A one-dimensional cluster A₂B₂ with contact forces

The real line holds two bosons A of mass 1 and two bosons B of mass 1. H = Σpᵢ²/2mᵢ + Σgᵢⱼδ(xᵢ − xⱼ) over six pairs (ħ = 1), where g(AA) = −3, g(AB) = −4 and g(BB) = 0. Is A₂B₂ stable, and where is the bottom E of its spectrum?

Decimal bounds, including those on the margin of stability, are rounded outwards (lower ones down, upper ones up). Percentages come from the printed bounds.

A pair of reduced mass μ has the cusp exp(−κ|x|), with κ = −μg: κ(AA) = 3 × 1/2 = 3/2, κ(AB) = 4 × 1/2 = 2 and κ(BB) = 0 × 1/2 = 0. So A₂ is bound at −½ × 3/2 × 3 = −9/4 and AB is bound at −½ × 2 × 4 = −4.

Hall–Post: the internal kinetic energy is the sum of the pairs' relative ones with weights (mᵢ + mⱼ)/4, and each weight divides that pair's energy. That gives E ≥ −(9/4)/(1/2) − 4 × 4/(1/2) = −73/2 = −36.5000.

Barta: E is at least the least Hψ/ψ of any positive ψ. The product ψ of the six cusps cancels every δ, and decays in each gap at the rate a = Σκ of the pairs spanning it. With vᵢ = −∂ᵢ ln ψ/mᵢ, the four orderings up to reflection have
ordering | a | v | Hψ/ψ = −Σ½mv² | probability
AABB | 11/2, 8, 4 | −11/2, −5/2, 4, 4 | −121/8 − 25/8 − 8 − 8 = −137/4 | 121/482
ABAB | 11/2, 11/2, 4 | −11/2, 0, 3/2, 4 | −121/8 − 9/8 − 8 = −97/4 | 88/241
ABBA | 11/2, 11/2, 11/2 | −11/2, 0, 0, 11/2 | −121/8 − 121/8 = −121/4 | 32/241
BAAB | 4, 11/2, 4 | −4, −3/2, 3/2, 4 | −8 − 9/8 − 9/8 − 8 = −73/4 | 121/482
The least value, in AABB, proves E ≥ −137/4 = −34.2500. The probabilities go as 1/Πa, halved for ABBA and BAAB with no separate mirror image, and averaging gives E ≤ −25113/964 ≤ −26.0508.

The v need not be a gradient. Squaring ∂ᵢ + mᵢvᵢ proves E ≥ −max Σ½mv² whenever the separation speeds of two neighbours, before and after their exchange, add up to at least −2g: 6 for AA, 8 for AB and 0 for BB. The optimum rounds to this, with v reversed and negated in mirror images.
ordering | v | Σ½mv²
AABB | −4.99, −1.99, 3.49, 3.49 | 26.6102
ABAB | −5.4, −0.83, 1.69, 4.53 | 26.61295
ABBA | −5.16, 0, 0, 5.16 | 26.6256
BAAB | −4.93, −1.5, 1.5, 4.93 | 26.5549
In ABAB, for instance, AB has 4.57 + 3.43 = 8 with BAAB, BA has 2.52 + 5.48 = 8 with AABB and AB has 2.84 + 5.16 = 8 with ABBA. Hence E ≥ −26.6256.

For an upper bound, let the rate in a gap depend freely on the two groups that it separates: a = 5.3 for A–AB₂, 4.3 for B–A₂B, 7.6 for A₂–B₂ and 5.8 for AB–AB.
ordering | probability, rounded to sum to 1 | v | Σ½mv² | contacts Σga
AABB | 0.2740 | −5.3, −2.3, 3.3, 4.3 | 31.38 | −15.9 − 30.4 = −46.3
ABAB | 0.3590 | −5.3, −0.5, 1.5, 4.3 | 24.54 | −21.2 − 23.2 − 17.2 = −61.6
ABBA | 0.1457 | −5.3, −0.5, 0.5, 5.3 | 28.34 | −21.2 − 21.2 = −42.4
BAAB | 0.2213 | −4.3, −1.5, 1.5, 4.3 | 20.74 | −17.2 − 17.4 − 17.2 = −51.8
The unrounded entries give E ≤ −26.3156, and sums of 3, 8 and 24 such functions, with identical particles told apart and then symmetrized, give −26.3715, −26.4208 and −26.4291 (1.3 s).

Against E ≤ −26.4291, relative gaps are 38% for Hall–Post, 30% for Barta and 0.66% for the unrounded v, whose bound is −26.6030 (10 ms). Uncertified, the optimum's multipliers (and the trial state) give probability 0.347 (0.360) to ABAB, 0.310 (0.290) to AABB and 0.190 (0.205) to BAAB, the trial state's three likeliest orderings, while ⟨δ⟩ is 2.77 (2.75) for AA, 2.81 (2.79) for AB and 1.87 (1.98) for BB.

The same bound on the fragments gives thresholds of at least −13.5414 for B + A₂B, at least −8.5744 for A + AB₂, −8 for AB + AB and −9/4 for A₂ + B₂. So A₂B₂ is stable, by at least 12.8877, or about 49% of |E|.